An organic radical with 28 nuclei, in a field

An electron spin 1/2 has H = 500 Sᶻ + Σ A S·I (model values, MHz) with 1 × ¹⁴N (I = 1, A = 60), 4 × ¹⁹F (I = 1/2, A = 40), 9 × ¹H (I = 1/2, A = 15), 1 × ²H (I = 1, A = 8), 4 × ¹⁹F (I = 1/2, A = 4) and 9 × ¹⁹F (I = 1/2, A = 2). Bound the lowest energy E at M = Sᶻ + Σ Iᶻ = −13/2, 1/2 and 21/2.

Bounds are rounded outwards (lower ones down, upper ones up), and the pieces' minima and the coefficients in Hψ/ψ are rounded down. Gains and percentages come from the printed bounds.

A star of bonds has no sign problem, so by Perron–Frobenius each group's total spin K is maximal in the lowest state, K = (1, 2, 9/2, 1, 2, 9/2). Give each a piece A S·K + βSᶻ − μm, with m = Sᶻ + Kᶻ. These sum to H − μM if Σβ = 500 + 5μ, and then E ≥ μM + the sum of their minima. Their lower Breit–Rabi levels are −A/4 − μm − ½√(A²(K+½)² + 2Aβm + β²), or AK/2 ± β/2 − μm in the stretched states m = ±(K+½). With μ = 0, β = (211, 167, 68, 28, 17, 9) gives E ≥ −142.751 − 130.343 − 71.590 − 18.971 − 13.176 − 9.514 = −386.345 at every M.

Barta's bound is E ≥ min Hψ/ψ for any ψ > 0, with the off-diagonal elements made negative. View a group as 2K qubits with n up, and take ψ = Π zⁿ. To the diagonal energy, flip-flops add −Σ|A|z(2K − n)/2 with the electron up, and −Σ|A|n/(2z) with it down.

M = −13/2. The basis state Sᶻ = −1/2, Kᶻ = (1, 2, −3/2, −1, −2, −9/2) gives E ≤ −(500 + 60×1 + 40×2 − 15×3/2 − 8×1 − 4×2 − 2×9/2)/2 = −296.25. With μ = −8.6 the minima are:
  A = 60, β = 154.7, at m = 1/2: −15 + 4.3 − ½√(90² + 9282 + 154.7²) ≥ −112.330
  A = 40, β = 113.4, at m = 3/2: −10 + 12.9 − ½√(100² + 13608 + 113.4²) ≥ −92.583
  A = 15, β = 179.1, at m = −2: −3.75 − 17.2 − ½√(75² − 10746 + 179.1²) ≥ −103.042
  A = 8, β = 6.4, at m = −3/2 (stretched): 4 − 3.2 − 12.9 ≥ −12.100
  A = 4, β = 1.8, at m = −3/2: −1 − 12.9 − ½√(10² − 21.6 + 1.8²) ≥ −18.418
  A = 2, β = 1.6, at m = −5 (stretched): 4.5 − 0.8 − 43 ≥ −39.300
So E ≥ −112.330 − 92.583 − 103.042 − 12.100 − 18.418 − 39.300 + 55.9 = −321.873. With z = (2.78, 2.78, 1.59, 0.486, 0.196, 0.0891), Hψ/ψ is at least:
  electron up, Σn = 8: −369.033 + 113.4n₁ + 75.6n₂ + 19.425n₃ + 5.944n₄ + 2.392n₅ + 1.089n₆, least at (0, 0, 0, 0, 0, 8): −360.321
  electron down, Σn = 9: −133.75 − 40.792n₁ − 27.195n₂ − 12.217n₃ − 12.231n₄ − 12.205n₅ − 12.224n₆, least at (2, 4, 0, 2, 0, 1): −360.8
So E ≥ −360.8 by Barta. Diagonalizing 1602 states certifies [−305.415, −305.414], with ⟨Kᶻ⟩ ≈ (0.96, 1.91, −1.42, −0.98, −2.00, −4.50).

M = 1/2. The basis state Sᶻ = −1/2, Kᶻ = (1, 2, 9/2, 0, −2, −9/2) gives E ≤ −(500 + 60×1 + 40×2 + 15×9/2 − 4×2 − 2×9/2)/2 = −345.25. With μ = −4 the minima are:
  A = 60, β = 198, at m = 1/2: −15 + 2 − ½√(90² + 11880 + 198²) ≥ −134.639
  A = 40, β = 155, at m = 3/2: −10 + 6 − ½√(100² + 18600 + 155²) ≥ −118.701
  A = 15, β = 72, at m = 3: −3.75 + 12 − ½√(75² + 6480 + 72²) ≥ −57.494
  A = 8, β = 35, at m = −1/2: −2 − 2 − ½√(12² − 280 + 35²) ≥ −20.500
  A = 4, β = 12, at m = −5/2 (stretched): 4 − 6 − 10 ≥ −12.000
  A = 2, β = 8, at m = −5 (stretched): 4.5 − 4 − 20 ≥ −19.500
So E ≥ −134.639 − 118.701 − 57.494 − 20.500 − 12.000 − 19.500 − 2 = −364.834. With z = (2.8, 2.8, 2.8, 6.1, 1, 1), Hψ/ψ is at least:
  electron up, Σn = 15: −513.05 + 114n₁ + 76n₂ + 28.5n₃ + 28.4n₄ + 4n₅ + 2n₆, least at (0, 0, 0, 2, 4, 9): −422.25
  electron down, Σn = 16: −133.75 − 40.715n₁ − 27.143n₂ − 10.179n₃ − 4.656n₄ − 4n₅ − 2n₆, least at (2, 4, 9, 1, 0, 0): −420.019
So E ≥ −422.25 by Barta. Diagonalizing 3631 states certifies [−351.1552, −351.1551], with ⟨Kᶻ⟩ ≈ (1.00, 1.99, 4.49, 0.01, −2.00, −4.50).

M = 21/2. The basis state Sᶻ = −1/2, Kᶻ = (1, 2, 9/2, 1, 2, 1/2) gives E ≤ −(500 + 60×1 + 40×2 + 15×9/2 + 8×1 + 4×2 + 2×1/2)/2 = −362.25. With μ = −0.9 the minima are:
  A = 60, β = 204, at m = 1/2: −15 + 0.45 − ½√(90² + 12240 + 204²) ≥ −139.005
  A = 40, β = 160, at m = 3/2: −10 + 1.35 − ½√(100² + 19200 + 160²) ≥ −125.697
  A = 15, β = 63.5, at m = 4: −3.75 + 3.6 − ½√(75² + 7620 + 63.5²) ≥ −65.872
  A = 8, β = 27, at m = 1/2: −2 + 0.45 − ½√(12² + 216 + 27²) ≥ −18.050
  A = 4, β = 16, at m = 3/2: −1 + 1.35 − ½√(10² + 192 + 16²) ≥ −11.355
  A = 2, β = 25, at m = 0: −0.5 − ½√(10² + 25²) ≥ −13.963
So E ≥ −139.005 − 125.697 − 65.872 − 18.050 − 11.355 − 13.963 − 9.45 = −383.392. With z = (4.61, 6.04, 17.8, 34.2, 69.4, 140), Hψ/ψ is at least:
  electron up, Σn = 25: −3916.35 + 168.3n₁ + 140.8n₂ + 141n₃ + 140.8n₄ + 140.8n₅ + 141n₆, least at (0, 4, 9, 2, 4, 6): −393.35
  electron down, Σn = 26: −133.75 − 36.508n₁ − 23.312n₂ − 7.922n₃ − 4.117n₄ − 2.029n₅ − 1.008n₆, least at (2, 4, 9, 2, 4, 5): −392.702
So E ≥ −393.35 by Barta. Diagonalizing 322 states certifies [−367.8922, −367.8921], with ⟨Kᶻ⟩ ≈ (1.00, 2.00, 4.50, 1.00, 2.00, 0.50).

Each bound's distance from the upper end of E's enclosure, relative to that end's gain below the basis state. The last two bounds optimize a log ψ that is quadratic in the n's:
M | gain | pieces | Barta | quadratic, lower | quadratic, upper
−13/2 | 9.164 | 180% | 604% | −308.69 (36%) | −305.359 (0.60%)
1/2 | 5.9051 | 232% | 1204% | −353.08 (33%) | −351.1541 (0.017%)
21/2 | 5.6421 | 275% | 451% | −368.47 (10%) | −367.8920 (<0.01%)